A Robin wall in a quadratic potential

(a) A particle on x > 0, with ψ′(0) = (1/2)ψ(0), has H = −d²/dx² + V with V = x²/4 (ħ²/2m = 1). Enclose its lowest energy E₀.
(b) A particle on x > 0, with ψ′(0) = ψ(0), has H = −d²/dx² + V with V = x²/4 (ħ²/2m = 1). Enclose its lowest energy E₀.

Bounds are rounded outwards (lower ones down, upper ones up). Gaps and percentages come from the rounded numbers as printed.

(a) The energy is ∫(ψ′² + Vψ²) + (1/2)ψ(0)². Completing the square with any W gives ∫((ψ′ + Wψ)² + Uψ²), with U = V + W′ − W², plus a boundary term. The boundary term is (W(0) + 1/2)ψ(0)², so W(0) = −1/2 gives E₀ ≥ inf U.

With W = ax − 1/2, inf U is largest near a = 0.500. For W = x/2 − 1/2, U = x²/4 + 1/2 − (x²/4 − x/2 + 1/4), and
  U − 1/4 = x/2 ≥ 0
so E₀ ≥ 1/4 = 0.25.

With W = ax/(x + 2) − 1/2, inf U is largest near a = 2.21. For W = 2x/(x + 2) − 1/2, U = x²/4 + 4/(x + 2)² − (3x − 2)²/(4(x + 2)²), and
  (x + 2)²(U − 33/50) = x⁴/4 + x³ − 191x²/100 + 9x/25 + 9/25 = (x − 9/10)²(x²/4 + 116x/81 + 4/9) + 29x³/1620 + x²/48 ≥ 0
so E₀ ≥ 33/50 = 0.66.

With W = ax/(x + 5) − 1/2, inf U is largest near a = 4.83. For W = 24x/(5(x + 5)) − 1/2, U = x²/4 + 24/(x + 5)² − (43x − 25)²/(100(x + 5)²), and
  (x + 5)²(U − 71/100) = x⁴/4 + 5x³/2 − 259x²/20 + 72x/5 = x(x − 2)²(x/4 + 7/2) + x²/20 + 2x/5 ≥ 0
so E₀ ≥ 71/100 = 0.71.

Upper bound. In this form of the energy a trial state needs no condition at 0. Take ψ = (1 + 5x/3)φ with φ = e^(−x), so that ψ′/φ = 2/3 − 5x/3. Averaging over the normalized φ², ⟨xⁿ⁺¹⟩/⟨xⁿ⟩ = (n + 1)/2, so ⟨x⟩ = 1/2, ⟨x²⟩ = 1/2, ⟨x³⟩ = 3/4 and ⟨x⁴⟩ = 3/2. Then
  norm = ⟨25x²/9 + 10x/3 + 1⟩ = 25/18 + 5/3 + 1 = 73/18
  kinetic = ⟨25x²/9 − 20x/9 + 4/9⟩ = 25/18 − 10/9 + 4/9 = 13/18
  potential = ⟨25x⁴/36 + 5x³/6 + x²/4⟩ = 25/24 + 5/8 + 1/8 = 43/24
Also ψ(0)²/∫φ² = 2, so E₀ ≤ (13/18 + 43/24 + 1)/(73/18) = 253/292 < 0.867.

Take ψ = (1 + 2x + 8x²/3)φ with φ = e^(−5x/3), so that ψ′/φ = −40x²/9 + 2x + 1/3. Averaging over the normalized φ², ⟨xⁿ⁺¹⟩/⟨xⁿ⟩ = 3(n + 1)/10, so ⟨x⟩ = 3/10, ⟨x²⟩ = 9/50, ⟨x³⟩ = 81/500, ⟨x⁴⟩ = 243/1250, ⟨x⁵⟩ = 729/2500 and ⟨x⁶⟩ = 6561/12500. Then
  norm = ⟨64x⁴/9 + 32x³/3 + 28x²/3 + 4x + 1⟩ = 864/625 + 216/125 + 42/25 + 6/5 + 1 = 4369/625
  kinetic = ⟨1600x⁴/81 − 160x³/9 + 28x²/27 + 4x/3 + 1/9⟩ = 96/25 − 72/25 + 14/75 + 2/5 + 1/9 = 373/225
  potential = ⟨16x⁶/9 + 8x⁵/3 + 7x⁴/3 + x³ + x²/4⟩ = 2916/3125 + 486/625 + 567/1250 + 81/500 + 9/200 = 59283/25000
Also ψ(0)²/∫φ² = 10/3, so E₀ ≤ (373/225 + 59283/25000 + 5/3)/(4369/625) < 0.815.

So 0.710 ≤ E₀ ≤ 0.815, a gap of 13% of the zero-point energy. Numerically (uncertified) E₀ ≈ 0.8067. On the same scale the lower bounds 0.250, 0.660 and 0.710 miss it by 69%, 18% and 12%, and the upper bounds 0.867 and 0.815 by 7.5% and 1.0%.

(b) The energy is ∫(ψ′² + Vψ²) + ψ(0)². The boundary term is (W(0) + 1)ψ(0)², so W(0) = −1 gives E₀ ≥ inf U.

With W = ax − 1, inf U is largest near a = 0.500. For W = x/2 − 1, U = x²/4 + 1/2 − (x²/4 − x + 1), and
  U + 1/2 = x ≥ 0
so E₀ ≥ −1/2 = −0.5.

With W = ax/(x + 2) − 1, inf U is largest near a = 3.61. For W = 18x/(5(x + 2)) − 1, U = x²/4 + 36/(5(x + 2)²) − (13x − 10)²/(25(x + 2)²), and
  (x + 2)²(U − 4/5) = x⁴/4 + x³ − 164x²/25 + 36x/5 = x(x − 2)²(x/4 + 1) + x(x − 89/50)² + 79x/2500 ≥ 0
so E₀ ≥ 4/5 = 0.8.

Upper bound. Take ψ = (1 + 3x)φ with φ = e^(−x), so that ψ′/φ = 2 − 3x. Averaging over the normalized φ², ⟨xⁿ⁺¹⟩/⟨xⁿ⟩ = (n + 1)/2, so ⟨x⟩ = 1/2, ⟨x²⟩ = 1/2, ⟨x³⟩ = 3/4 and ⟨x⁴⟩ = 3/2. Then
  norm = ⟨9x² + 6x + 1⟩ = 9/2 + 3 + 1 = 17/2
  kinetic = ⟨9x² − 12x + 4⟩ = 9/2 − 6 + 4 = 5/2
  potential = ⟨9x⁴/4 + 3x³/2 + x²/4⟩ = 27/8 + 9/8 + 1/8 = 37/8
Also ψ(0)²/∫φ² = 2, so E₀ ≤ (5/2 + 37/8 + 2)/(17/2) = 73/68 < 1.074.

Take ψ = (1 + 5x/2 + 3x²)φ with φ = e^(−3x/2), so that ψ′/φ = −9x²/2 + 9x/4 + 1. Averaging over the normalized φ², ⟨xⁿ⁺¹⟩/⟨xⁿ⟩ = (n + 1)/3, so ⟨x⟩ = 1/3, ⟨x²⟩ = 2/9, ⟨x³⟩ = 2/9, ⟨x⁴⟩ = 8/27, ⟨x⁵⟩ = 40/81 and ⟨x⁶⟩ = 80/81. Then
  norm = ⟨9x⁴ + 15x³ + 49x²/4 + 5x + 1⟩ = 8/3 + 10/3 + 49/18 + 5/3 + 1 = 205/18
  kinetic = ⟨81x⁴/4 − 81x³/4 − 63x²/16 + 9x/2 + 1⟩ = 6 − 9/2 − 7/8 + 3/2 + 1 = 25/8
  potential = ⟨9x⁶/4 + 15x⁵/4 + 49x⁴/16 + 5x³/4 + x²/4⟩ = 20/9 + 50/27 + 49/54 + 5/18 + 1/18 = 287/54
Also ψ(0)²/∫φ² = 3, so E₀ ≤ (25/8 + 287/54 + 3)/(205/18) = 2471/2460 < 1.005.

So 0.800 ≤ E₀ ≤ 1.005, a gap of 21% of the zero-point energy. Numerically (uncertified) E₀ ≈ 0.9874. On the same scale the lower bounds −0.500 and 0.800 miss it by 151% and 19%, and the upper bounds 1.074 and 1.005 by 8.8% and 1.8%.